Ground-state phase diagram of the hard-core lattice gas on the rectangular lattice

The infinite rectangular lattice consists of the integer points (x, y), with metric R² = x² + 2y². Each site has an occupation n = 0 or 1, and H = Σ V nᵢnⱼ − Σ μ nᵢ, counting each pair once, with couplings labelled by symmetry class. No two particles may form a pair of class 1 or 2.

class | R² | example | pairs per site
1 | 1 | (0,0) to (1,0) | 1
2 | 2 | (0,0) to (0,1) | 1
3 | 3 | (0,0) to (1,1) | 2
5 | 6 | (0,0) to (2,1) | 2
6 | 8 | (0,0) to (0,2) | 1

Bound the ground-state energy per site, E₀, for all real V₃, V₅, V₆ and μ.

With spatial averages θ = ⟨n⟩ and P = ⟨nᵢnⱼ⟩, the energy per site is E = −μθ + 2V₃P₃ + 2V₅P₅ + V₆P₆. An inequality that holds in every state of a small cluster can be averaged over all the cluster's symmetry images. That makes it a linear constraint on these moments in any configuration, periodic or not. Below, a, b, c, … are the values on a cluster's sites, in order, and brackets give the classes of their pairs.

On the pair a (0,0), b (0,2) [in class 6], L₁ = ⟨b(1−a)⟩ = θ − P₆ ≥ 0.
On the triangle a (0,0), b (1,0), c (2,1) [ab excluded; bc in class 3; ac in 5], the integer N = a+b−c has ⟨N⟩ = θ and ⟨N²⟩ = 3θ − 2P₃ − 2P₅, so N(N−1) ≥ 0 gives L₂ = θ − P₃ − P₅ ≥ 0.
On (0,0), (1,1), (0,2) [ab, bc in 3; ac in 6], (a−b+c)(a−b+c−1) ≥ 0 gives L₃ = θ − 2P₃ + P₆ ≥ 0.
On (0,0), (2,1), (0,2) [ab, bc in 5; ac in 6], (a−b+c)(a−b+c−1) ≥ 0 gives L₄ = θ − 2P₅ + P₆ ≥ 0.
On the rectangle a (0,0), b (1,0), c (0,1), d (1,1) [ab, ac, bd, cd excluded; ad, bc in 3], N = a+b+c+d has ⟨N⟩ = 4θ and ⟨N²⟩ = 4θ + 4P₃, so (N−1)(N−2) ≥ 0 gives L₅ = 1 − 4θ + 2P₃ ≥ 0.
On a (0,−1), b (0,0), c (2,0), d (0,1) [ab, bd excluded; bc in a further class 4, with R² = 4; ac, cd in 5; ad in 6], N = a+b−c+d has ⟨N⟩ = 2θ and ⟨N²⟩ = 4θ − 4P₅ + 2P₆ − 2P₄, so N(N−1) ≥ 0 gives θ − 2P₅ + P₆ − P₄ ≥ 0. On a (0,−1), b (−1,0), c (0,0), d (1,0), e (0,1) [ac, bc, cd, ce excluded; ab, ad, be, de in 3; bd in 4; ae in 6], N = a+b+c+d+e has ⟨N⟩ = 5θ and ⟨N²⟩ = 5θ + 8P₃ + 2P₆ + 2P₄, so (N−1)(N−2) ≥ 0 gives 1 − 5θ + 4P₃ + P₆ + P₄ ≥ 0. Adding these two cancels P₄ and leaves L₆ = 1 − 4θ + 4P₃ − 2P₅ + 2P₆ ≥ 0.

These, with the obvious P₃ ≥ 0, P₅ ≥ 0 and P₆ ≥ 0, enclose a polytope with 8 vertices. As E is linear, its least value at a vertex bounds E₀ from below.

vertex | k with Lₖ = 0 | θ | P₃ | P₅ | P₆ | E
I | 1, 2, 3, 4 | 0 | 0 | 0 | 0 | 0
II | 1, 2, 3, 5 | 1/2 | 1/2 | 0 | 1/2 | (2V₃ + V₆ − μ)/2
III | 2, 3, 4, 5, 6 | 1/3 | 1/6 | 1/6 | 0 | (V₃ + V₅ − μ)/3
IV | 1, 2, 4, 5, 6 | 1/4 | 0 | 1/4 | 1/4 | (2V₅ + V₆ − μ)/4
V | 1, 5 | 1/4 | 0 | 0 | 1/4 | (V₆ − μ)/4
VI | 5, 6 | 1/4 | 0 | 0 | 0 | −μ/4
VII | 4, 6 | 1/5 | 0 | 1/10 | 0 | (V₅ − μ)/5
VIII | 3, 5 | 1/3 | 1/6 | 0 | 0 | (V₃ − μ)/3

Periodic structures realize these:
I: the empty lattice.
II: particles only where x + y ≡ 0 mod 2 (2-site cell).
III: particles only where x − y ≡ 0 mod 3 (3-site cell).
IV: particles only where x + 2y ≡ 0 mod 4 (4-site cell).
V: particles only at (0,0), with periods (2,0), (0,2) (4-site cell).
VI: particles only where 2x + y ≡ 0 mod 4 (4-site cell).
VII: particles only where 2x − y ≡ 0 mod 5 (5-site cell).
VIII: particles only where 3x + 2y ≡ 0, 1 mod 6 (6-site cell).

As all 8 are realized, the bound is always exact. A realized vertex is a ground state wherever no adjacent vertex (in brackets) is lower, for example:
VI: μ ≥ 0 (I), 4V₃ + 4V₅ ≥ μ (III), 2V₅ + V₆ ≥ 0 (IV), V₆ ≥ 0 (V), 4V₅ + μ ≥ 0 (VII), 4V₃ ≥ μ (VIII).
VII: μ ≥ V₅ (I), 5V₃ + 2V₅ ≥ 2μ (III), 6V₅ + 5V₆ ≥ μ (IV), 4V₅ + μ ≤ 0 (VI).
VIII: μ ≥ V₃ (I), 4V₃ + 3V₆ ≥ μ (II), V₅ ≥ 0 (III), μ ≥ 4V₃ (VI).

The last table starts from the box in which each moment has its own range, and admits the Lₖ by cluster size. It counts the region's vertices and those that a structure realizes. The searches whose results were kept took 0.1 s, with candidate clusters and inequalities already listed.

inequalities | vertices | realized | relative volume
none | 16 | 1 | 1060
up to 2 sites | 12 | 1 | 528
up to 3 sites | 8 | 1 | 110
up to 4 sites | 8 | 7 | 1.01
up to 5 sites | 8 | 8 | 1.00